A particle in a polyomino of 14 squares

· · A B · ·
· C D · · ·
· E F · · ·
G H I J K L
· · M N · ·

A to N are unit squares. Bound the lowest eigenvalue λ of the continuum −∇² in the lettered region, with ψ = 0 on its walls. Then bound the probabilities of some well-occupied squares.

Bounds, including those on probabilities, are rounded outwards (lower ones down, upper ones up). Gaps and the probabilities' ranges come from the printed bounds.

Enlarging the region lowers λ, so the enclosing 6×5 box gives λ ≥ π²(1/36 + 1/25) ≥ 0.6689. Rounding it into a disc of the same area 14 also lowers it (Faber–Krahn), so λ ≥ 2.4048²π/14 ≥ 1.297. Along a wall-to-wall chord of length ℓ, the kinetic energy is at least π²/ℓ² per unit probability. Summed over the axis-parallel chords through a point, 1/ℓ² is 1/36 + 1/25 = 61/900 in I; 1/36 + 1/9 = 5/36 in H; 1/36 + 1/4 = 5/18 in J; 1/25 + 1/4 = 29/100 in A, D, F and M; 1/9 + 1/4 = 13/36 in C and E; 1/4 + 1/4 = 1/2 in N; and no less in B, G, K and L. So λ ≥ 61π²/900 ≥ 0.6689.

The inscribed 2×3 rectangle CDEFHI gives λ ≤ 13π²/36 ≤ 3.565. A better trial state mixes the normalized ground states of three rectangles, each extended by zero: u₁ on CDEFHI (2×3, level 3.565), u₂ on IJMN (2×2, level 4.935) and u₃ on GHIJKL (6×1, level 10.15). Where they overlap, (∫uᵢuⱼ, ∫∇uᵢ·∇uⱼ) is (0.0593, −0.353) for u₁u₂; (0.222, 0.305) for u₁u₃; (0.429, 1.18) for u₂u₃. These are rounded to the safe side, and ψ = 10u₁ + 4u₂ + u₃ has ∫ψ² ≥ 129.616 and ∫|∇ψ|² ≤ 432.91, so λ ≤ 3.340.

Hersch's method gives each shared edge its own number p, and adds p∫ψ² over that edge to the energy on one side and −p∫ψ² on the other, which changes nothing in total. Each square then separates into intervals with these Robin coefficients at their ends (∞ at walls), and λ is at least the lowest square's level. The table gives each interval's two coefficients and its ground state, with rounded constants and coordinates measured within the square, and adds up the exact levels, each rounded down.

square | x ends: ground state | y ends: ground state | level ≥
A | (∞, 2.7): sin(2.41x) | (−1.8, ∞): sinh(1.68(1−y)) | 5.819 − 2.819 = 3.000
B | (−2.7, ∞): sinh(2.67(1−x)) | (∞, ∞): sin(πy) | −7.153 + 9.869 = 2.716
C | (∞, −0.2): sin(1.43x) | (−0.7, ∞): sin(0.921(1−y)) | 2.050 + 0.847 = 2.897
D | (0.2, ∞): sin(1.69(1−x)) | (−0.7, 1.8): sinh(0.343(1−y) + 0.19) | 2.851 − 0.118 = 2.733
E | (∞, −0.1): sin(1.50x) | (−0.1, 0.7): cos(0.663y + 0.15) | 2.263 + 0.439 = 2.702
F | (0.1, ∞): sin(1.63(1−x)) | (−0.4, 0.7): sin(0.135(1−y) + 0.19) | 2.663 + 0.018 = 2.681
G | (∞, −2.7): sinh(2.67x) | (∞, ∞): sin(πy) | −7.153 + 9.869 = 2.716
H | (2.7, −0.7): sin(0.257x + 0.095) | (∞, 0.1): sin(1.63y) | 0.065 + 2.663 = 2.728
I | (0.7, 1): cos(1.21x − 0.52) | (1.1, 0.4): cos(1.12y − 0.78) | 1.471 + 1.253 = 2.724
J | (−1, 2.6): sinh(0.813(1−x) + 0.32) | (0.6, ∞): sin(1.88(1−y)) | −0.662 + 3.533 = 2.871
K | (−2.6, 2.7): sinh(2.60(1−x) + 2.0) | (∞, ∞): sin(πy) | −6.758 + 9.869 = 3.111
L | (−2.7, ∞): sinh(2.67(1−x)) | (∞, ∞): sin(πy) | −7.153 + 9.869 = 2.716
M | (∞, 0.3): sin(1.74x) | (∞, −1.1): sinh(0.553y) | 3.032 − 0.307 = 2.725
N | (−0.3, ∞): sin(1.35(1−x)) | (∞, −0.6): sin(1.05y) | 1.829 + 1.108 = 2.937

Hence λ ≥ 2.681, set by F. Subdividing tightens this. Each row below uses the optimal p on its grid for the lower bound, and Rayleigh–Ritz with piecewise biquadratic functions for the upper one. Graded parts grow as 1:3:5:… from both ends.

parts per side | numbers p | functions | lower | upper | gap/upper | time
1 | 16 | 33 | 2.741 | 3.127 | 12% | 10 ms
2 equal | 88 | 177 | 2.895 | 3.089 | 6.3% | 30 ms
4 equal | 400 | 801 | 2.986 | 3.074 | 2.9% | 60 ms
8 equal | 1696 | 3393 | 3.030 | 3.068 | 1.2% | 0.2 s
8 graded | 1696 | 3393 | 3.044 | 3.065 | 0.69% | 0.2 s
16 graded | 6976 | 13953 | 3.0584 | 3.0643 | 0.19% | 0.9 s

The certificate's 2.681 closes 78% of the gap between Faber–Krahn's 1.297 and the upper bound 3.0643.

Add a potential ±v where the ground state has probability P. As a trial state it gives λ(±v) ≤ λ ± vP, so with λ ≤ 3.0643, Hersch's lower bounds on λ(+v) and λ(−v) confine P.

place | v | λ(+v) ≥ | λ(−v) ≥ | proved range of P | best trial state
I | 0.5 | 3.1640 | 2.9275 | 19.9% to 27.4% | 23.4%
F | 0.5 | 3.1599 | 2.9382 | 19.1% to 25.3% | 22.3%
E | 0.5 | 3.1496 | 2.9475 | 17.0% to 23.4% | 20.3%
H | 1 | 3.1587 | 2.9244 | 9.4% to 14.0% | 11.6%